Li₃He¹⁰⁺ as an irregular planar cluster: a lower bound from the local energy of a combination of Slater functions

An electron moves around these fixed nuclei, with positions (x, y, z) in bohr:
  1: charge 2 at (−0.3, 0.7, 0)
  2: charge 3 at (0.4, −0.5, 0)
  3: charge 3 at (−1.4, −0.1, 0)
  4: charge 3 at (1.2, 0.3, 0)
E is the ground-state energy. In atomic units, without the constant repulsion between the nuclei, H = −∇²/2 + V, where V is the sum over the nuclei of −(charge)/(distance from the nucleus). Write Δ for ∇².
A variational calculation with many Gaussians gives E ≈ −10.65 (computed). The task is to prove a lower bound without a basis set.

Terms that are alike share a coefficient, and are written as sums:
  Σ is over all the nuclei
  Σ_A is over nucleus 1
  Σ_B is over nucleus 2
  Σ_K is over the pair (2, 4), 1.1 apart
  Σ_L is over the pair (1, 3), 1.4 apart
  Σ_M is over the pair (1, 2), 1.4 apart
  Σ_N is over the pair (1, 4), 1.6 apart
  Σ_O is over the pair (2, 3), 1.8 apart
  Σ_T is over the triple (1, 2, 4)
  Σ_U is over the triple (1, 2, 3)
Inside a sum, a, b and d are the electron's distances from the first, second and third nucleus. So |∇a| = 1 and Δa = 2/a, and c = ∇a·∇b is the cosine of the angle between the directions to the two nuclei. Also r² = x² + y² + z².

For a positive function P, which may have cusps but no kink across a surface, the local energy of φ = P is
  W = Hφ/φ = V − ΔP/(2P).
For any state ψ, integration by parts gives ⟨ψ|H − W|ψ⟩ = ∫|∇ψ − ψ∇φ/φ|²/2 ≥ 0, so E ≥ inf W (Barta's inequality). If P is a linear combination of fixed functions, W ≥ a given bound is one linear constraint on the coefficients for each point, so the best bound comes from linear programs, and needs no integrals. Only a few constraints are active. Adding a multiple of f to P changes W at the rate ((V − W)f − Δf/2)/P. The sum of these rates, weighted by the active constraints' Lagrange multipliers, is the rate at which the best bound starts to change, so it gives the coefficient's sign. The exception is an f that outgrows P far away, as a negative coefficient would then make P negative. Limits are for ε → 0⁺. Where W diverges, the constraint is that its leading coefficient is not negative, and the rates are those of that coefficient. The rates use the printed coefficients. Multipliers and optimized values are only computed. The multipliers add up to 1, apart from those where W diverges, and negligible ones are left out. “Proved” means that P > 0 and W ≥ the bound were verified for all configurations by interval arithmetic on boxes, with 1/r as a coordinate far away, and with each pole bounded through its coefficient. Proved bounds are rounded down, and the gaps and their percentages come from the bounds and E as printed.

Far away, W tends to −k²/2 if P falls off as exp(−kr), so the bound can only approach E if k ≤ √(−2E) ≈ 4.62. Start with equal orbitals on all the nuclei, P = Σ(exp(−3.9a)). At a nucleus, W has a pole with coefficient 3.9/P minus the charge. For one nucleus of each kind:
  nucleus 1: P ≈ 1.012, coefficient 1.854
  nucleus 2: P ≈ 1.017, coefficient 0.835
  nucleus 3: P ≈ 1.006, coefficient 0.877
  nucleus 4: P ≈ 1.015, coefficient 0.842
No pole is negative, and E ≥ −14.6 is proved, which leaves a gap of 4.0 to the computed E. W is lowest at (0.47, 0.17, 0), 0.67 from nucleus 2, which is constraint (1).

Each new term comes from a scan of simple ones, with exponents and constants sized from the variational calculation. Every candidate in turn is added, with all the coefficients roughly optimized, and is set aside if that fails or makes them very large. One of the rest is picked by how close its bound comes to the computed E, with a penalty for a long formula. The other candidates shown are sampled afterwards, favouring those that gain, but leaving out any that beat it or nearly tie. Pairs of the candidates shown are tried too, though some may be skipped. A pair is kept only if it looks clearly better than those tried that include the term picked and have no tiny coefficient. The search also tries dropping a term that it added earlier. These tries are reported only when they are adopted.

Round 1. About 180 candidates are tried for a term βf, including these:
  f = Σ_L(ab exp(−1.95a − 1.95b)), Δf = Σ_L((2a/b + 2b/a − 3.9a(2 + c) − 3.9b(2 + c) + 2c + 7.605ab(1 + c)) exp(−1.95a − 1.95b)). It outgrows P far away, so β ≥ 0.
  f = Σ_T(exp(−1.3a − 1.3b − 1.3d)).
  f = Σ_K(ab exp(−1.95a − 1.95b)), Δf = Σ_K((2a/b + 2b/a − 3.9a(2 + c) − 3.9b(2 + c) + 2c + 7.605ab(1 + c)) exp(−1.95a − 1.95b)). It outgrows P far away, so β ≥ 0.
  f = Σ_O(ab exp(−1.95a − 1.95b)), Δf = Σ_O((2a/b + 2b/a − 3.9a(2 + c) − 3.9b(2 + c) + 2c + 7.605ab(1 + c)) exp(−1.95a − 1.95b)). It outgrows P far away, so β ≥ 0.
With all the coefficients optimized again:
  f | rate at (1) | best β | bound
  Σ_L(ab exp(−1.95a − 1.95b)) | 0.11 | 9.0 | −14.41
  Σ_T(exp(−1.3a − 1.3b − 1.3d)) | 2.2 | 11 | −13.10
  Σ_K(ab exp(−1.95a − 1.95b)) | 1.1 | 3.0 | −13.14
  Σ_O(ab exp(−1.95a − 1.95b)) | 0.21 | 12 | −13.81
Keep Σ_T(exp(−1.3a − 1.3b − 1.3d)), so that P = Σ(exp(−3.9a)) + β Σ_T(exp(−1.3a − 1.3b − 1.3d)).
With β = 10, E ≥ −13.1 is proved, which leaves a gap of 2.5.
At the optimum, the active constraint is:
  (1) (−0.77, 0.07, 0.01), 0.65 from nucleus 3: multiplier 1

Round 2. About 180 candidates are tried for a term γf, including these:
  f = Σ_M((b² − a²) exp(−6b)), Δf = Σ_M((12a²/b − 36b − 36a² + 24ac + 36b²) exp(−6b)).
  f = Σ_K(exp(−1.95a − 1.95b)), Δf = Σ_K((−3.9/a − 3.9/b + 7.605(1 + c)) exp(−1.95a − 1.95b)).
  f = Σ_N(b exp(−3.9a)), Δf = Σ_N((2/b − 7.8b/a + 15.21b − 7.8c) exp(−3.9a)). It outgrows P far away, so γ ≥ 0.
  f = Σ_K((a − b)² exp(−1.95a − 1.95b)), Δf = Σ_K((4(a − b)/a − 3.9(a − b)²/a − 4(a − b)/b − 3.9(a − b)²/b + 4(1 − c) + 7.605(1 + c)(a − b)²) exp(−1.95a − 1.95b)).
  f = Σ_U(exp(−1.3a − 1.3b − 1.3d)).
  f = Σ_K(exp(−0.78a − 3.12b)), Δf = Σ_K((−1.56/a − 6.24/b + 0.6084(17 + 8c)) exp(−0.78a − 3.12b)).
  f = Σ_A(exp(−3.9a)), Δf = Σ_A((15.21 − 7.8/a) exp(−3.9a)).
With all the coefficients optimized again:
  f | rate at (1) | best γ | bound
  Σ_M((b² − a²) exp(−6b)) | 0.0039 | no gain (meaning under about 1% of what is left to gain)
  Σ_K(exp(−1.95a − 1.95b)) | −0.022 | −1.4 | −13.07
  Σ_N(b exp(−3.9a)) | 0.30 | 0.90 | −13.03
  Σ_K((a − b)² exp(−1.95a − 1.95b)) | −0.0097 | no gain
  Σ_U(exp(−1.3a − 1.3b − 1.3d)) | 1.0 | 1.7 | −11.83
  Σ_K(exp(−0.78a − 3.12b)) | −0.012 | no gain
  Σ_A(exp(−3.9a)) | −0.13 | −0.61 | −13.04
Keep Σ_U(exp(−1.3a − 1.3b − 1.3d)), so that P = Σ(exp(−3.9a)) + β Σ_T(exp(−1.3a − 1.3b − 1.3d)) + γ Σ_U(exp(−1.3a − 1.3b − 1.3d)).
With γ = 2 and β = 8, E ≥ −11.86 is proved, which leaves a gap of 1.2.

Round 3. So far k = 3.9. Try other values in P = Σ(exp(−ka)) + β Σ_T(exp(−ka/3 − kb/3 − kd/3)) + γ Σ_U(exp(−ka/3 − kb/3 − kd/3)), with k/3 rounded up to two digits, optimizing the coefficients for each:
  k = 3.3: −12.22
  k = 3.6: −11.84
  k = 3.9: −11.83
  k = 4: −11.98
  k = 4.3: −12.57
  k = 4.6: −13.43
So k stays at 3.9.

Round 4. About 180 candidates are tried for a term δf, including these:
  f = Σ_M((a − b) exp(−3.9a)), Δf = Σ_M((2/a − 7.8(a − b)/a − 2/b + 7.8(c − 1) + 15.21(a − b)) exp(−3.9a)).
  f = Σ_K(exp(−1.95a − 1.95b)).
  f = Σ_N(exp(−1.95a − 1.95b)), Δf = Σ_N((−3.9/a − 3.9/b + 7.605(1 + c)) exp(−1.95a − 1.95b)).
  f = Σ_L((b − a) exp(−3.9b)), Δf = Σ_L((−2/a + 2/b − 7.8(b − a)/b + 7.8(c − 1) + 15.21(b − a)) exp(−3.9b)).
With all the coefficients optimized again:
  f | best δ | bound
  Σ_M((a − b) exp(−3.9a)) | 0.47 | −11.82
  Σ_K(exp(−1.95a − 1.95b)) | 0.67 | −11.53
  Σ_N(exp(−1.95a − 1.95b)) | −2.4 | −11.69
  Σ_L((b − a) exp(−3.9b)) | 0.38 | −11.80
Keep Σ_K(exp(−1.95a − 1.95b)), so that P = Σ(exp(−3.9a)) + β Σ_T(exp(−1.3a − 1.3b − 1.3d)) + γ Σ_U(exp(−1.3a − 1.3b − 1.3d)) + δ Σ_K(exp(−1.95a − 1.95b)).
With δ = 0.7, γ = 3 and β = 4, E ≥ −11.54 is proved, which leaves a gap of 0.89.
At the optimum, the active constraints are:
  (1) (0.24, −0.41, 0.32), 0.37 from nucleus 2: multiplier 0.9
  (2) (0.82, −0.44, 0), 0.42 from nucleus 2: multiplier 0.1

Round 5. About 180 candidates are tried for a term ηf, including these:
  f = Σ_O(exp(−3.12a − 0.78b)), Δf = Σ_O((−6.24/a − 1.56/b + 0.6084(17 + 8c)) exp(−3.12a − 0.78b)).
  f = Σ_M((a + b) exp(−1.95a − 1.95b)), Δf = Σ_M((2/a − 3.9(a + b)/a + 2/b − 3.9(a + b)/b − 7.8(1 + c) + 7.605(1 + c)(a + b)) exp(−1.95a − 1.95b)). It outgrows P far away, so η ≥ 0.
  f = Σ_O((a + b)² exp(−1.95a − 1.95b)), Δf = Σ_O((4(a + b)/a − 3.9(a + b)²/a + 4(a + b)/b − 3.9(a + b)²/b + 4(1 + c) − 15.6(1 + c)(a + b) + 7.605(1 + c)(a + b)²) exp(−1.95a − 1.95b)). It outgrows P far away, so η ≥ 0.
  f = Σ_B(a exp(−6a)), Δf = Σ_B((2/a − 24 + 36a) exp(−6a)).
  f = Σ_M((a + b)² exp(−1.95a − 1.95b)), Δf = Σ_M((4(a + b)/a − 3.9(a + b)²/a + 4(a + b)/b − 3.9(a + b)²/b + 4(1 + c) − 15.6(1 + c)(a + b) + 7.605(1 + c)(a + b)²) exp(−1.95a − 1.95b)). It outgrows P far away, so η ≥ 0.
With all the coefficients optimized again:
  f | rates at (1), (2) | weighted sum | best η | bound
  Σ_O(exp(−3.12a − 0.78b)) | 0.43, −0.18 | 0.37 | 1.8 | −11.26
  Σ_M((a + b) exp(−1.95a − 1.95b)) | 0.18, −0.039 | 0.16 | 0.65 | −11.47
  Σ_O((a + b)² exp(−1.95a − 1.95b)) | 0.097, −0.065 | 0.081 | no gain
  Σ_B(a exp(−6a)) | 0.47, 0.25 | 0.45 | 0.39 | −11.40
  Σ_M((a + b)² exp(−1.95a − 1.95b)) | 0.097, 0.082 | 0.096 | no gain
Keep Σ_O(exp(−3.12a − 0.78b)), so that P = Σ(exp(−3.9a)) + β Σ_T(exp(−1.3a − 1.3b − 1.3d)) + γ Σ_U(exp(−1.3a − 1.3b − 1.3d)) + δ Σ_K(exp(−1.95a − 1.95b)) + η Σ_O(exp(−3.12a − 0.78b)).
With η = 2, δ = 2.4, γ = 3 and β = 2.6, E ≥ −11.29 is proved, which leaves a gap of 0.64.
At the optimum, the active constraints are:
  (1) (0.52, −0.56, 0.32), 0.35 from nucleus 2: multiplier 0.7
  (2) (0.83, 0.69, 0), 0.54 from nucleus 4: multiplier 0.21
  (3) (−1.04, 0.44, 0), 0.65 from nucleus 3: multiplier 0.09

Round 6. About 180 candidates are tried for a term ζf, including these:
  f = Σ_K((a − b)² exp(−1.95a − 1.95b)).
  f = Σ_O(exp(−3.9b)/(1 + a)), Δf = Σ_O((−7.8/(b(1 + a)) + 15.21/(1 + a) − 2/(a(1 + a)²) + 7.8c/(1 + a)² + 2/(1 + a)³) exp(−3.9b)).
  f = Σ_A(exp(−3.9a)).
  f = Σ_O(exp(−3.9b)/(0.5 + a)), Δf = Σ_O((−7.8/(b(0.5 + a)) + 15.21/(0.5 + a) − 2/(a(0.5 + a)²) + 7.8c/(0.5 + a)² + 2/(0.5 + a)³) exp(−3.9b)).
With all the coefficients optimized again:
  f | rates at (1), (2), (3) | weighted sum | best ζ | bound
  Σ_K((a − b)² exp(−1.95a − 1.95b)) | 0.14, 0.045, −0.0029 | 0.11 | 3.2 | −11.12
  Σ_O(exp(−3.9b)/(1 + a)) | −0.0041, −0.0010, −0.082 | −0.010 | −0.86 | −11.26
  Σ_A(exp(−3.9a)) | −0.032, −0.17, −0.41 | −0.095 | −0.90 | −11.19
  Σ_O(exp(−3.9b)/(0.5 + a)) | −0.0069, −0.0014, −0.10 | −0.014 | −0.62 | −11.26
Keep Σ_K((a − b)² exp(−1.95a − 1.95b)), so that P = Σ(exp(−3.9a)) + β Σ_T(exp(−1.3a − 1.3b − 1.3d)) + γ Σ_U(exp(−1.3a − 1.3b − 1.3d)) + δ Σ_K(exp(−1.95a − 1.95b)) + η Σ_O(exp(−3.12a − 0.78b)) + ζ Σ_K((a − b)² exp(−1.95a − 1.95b)).
With ζ = 3, η = 3, δ = 4.6, γ = 4 and β = 4.6, E ≥ −11.13 is proved, which leaves a gap of 0.48.

In all, P = Σ(exp(−3.9a)) + 4.6 Σ_T(exp(−1.3a − 1.3b − 1.3d)) + 4 Σ_U(exp(−1.3a − 1.3b − 1.3d)) + 4.6 Σ_K(exp(−1.95a − 1.95b)) + 3 Σ_O(exp(−3.12a − 0.78b)) + 3 Σ_K((a − b)² exp(−1.95a − 1.95b))
gives E ≥ −11.13. The gap is 4.5% of the binding energy, −E.